The lowest band of a hard-walled channel in a stepped magnetic field

H = −∂²/∂x² + (−i∂/∂y − A(x))² acts in the continuum strip, with ψ = 0 at x = 0 and ψ = 0 at x = 3. The field B = A′ is 0 for 0 < x < 1 and 0.5 for 1 < x < 3, and A(0) = 0. Enclose E, the bottom of the spectrum.

Bounds are rounded outwards (lower ones down, upper ones up), and the parabolas' minima are rounded down. Gaps come from the printed numbers.

Here A = 0 and ½x − 0.5 in turn. For ψ = e^(iky)f(x), the potential for f is (A − k)², with lowest level E(k). The commutator of the two velocities gives H ≥ B ≥ 0. Keeping some kinetic energy, H ≥ −0.96∂²/∂x² + 0.2B, a potential with steps 0 and 0.1 whose spectrum starts above 1.132.

From above, take f = 3x − x² on 0 < x < 3.
x | ∫f² | ∫f′² | ∫Af² | ∫A²f²
0 to 1 | 17/10 | 13/3 | 0 | 0
1 to 3 | 32/5 | 14/3 | 34/15 | 116/105
The best k is ⟨A⟩ ≈ 0.2798, with energy 1.1111 + 0.1364 − 0.0783, so E ≤ 1.170.

A ranges from 0 to 1, and beyond those k the potential only rises. In between, E(k) − k² is a minimum of functions linear in k, so it's concave and lies above its chords. Fine step potentials bound E(k) at each node:
k | E(k) ≥ | parabola below E back to the last node (rounded) | its minimum
0 | 1.220 | – | –
0.3 | 1.151 | k² − 0.5300k + 1.2200 | 1.149 at 0.27
1 | 1.644 | k² − 0.5957k + 1.2397 | 1.151 at 0.3
The weakest stretch, 0 to 0.3, gives E ≥ 1.149.

Finite elements at k = 0.273 give E ≤ 1.150341. Adding nodes where the bound is weakest, with each E(k) bounded to five places:
nodes | weakest k | lower | gap/max abs(B) | seconds
2 | 0.29 | 1.137 | 0.027 | 0.06
4 | 0.27 | 1.150271 | 1.4e-4 | 0.1
5 | 0.27 | 1.150324 | 3.4e-5 | 0.1
With 5 nodes, the parabolas stay above the unrounded upper bound outside [0.24, 0.3], so any minimizing k lies there.

At k = 0.273, ⟨x⟩ ≈ 1.49, ⟨(A − k)²⟩ ≈ 0.0533 and E″ ≈ 1.9, and the regions hold 0.1965 and 0.8035 of the state (uncertified).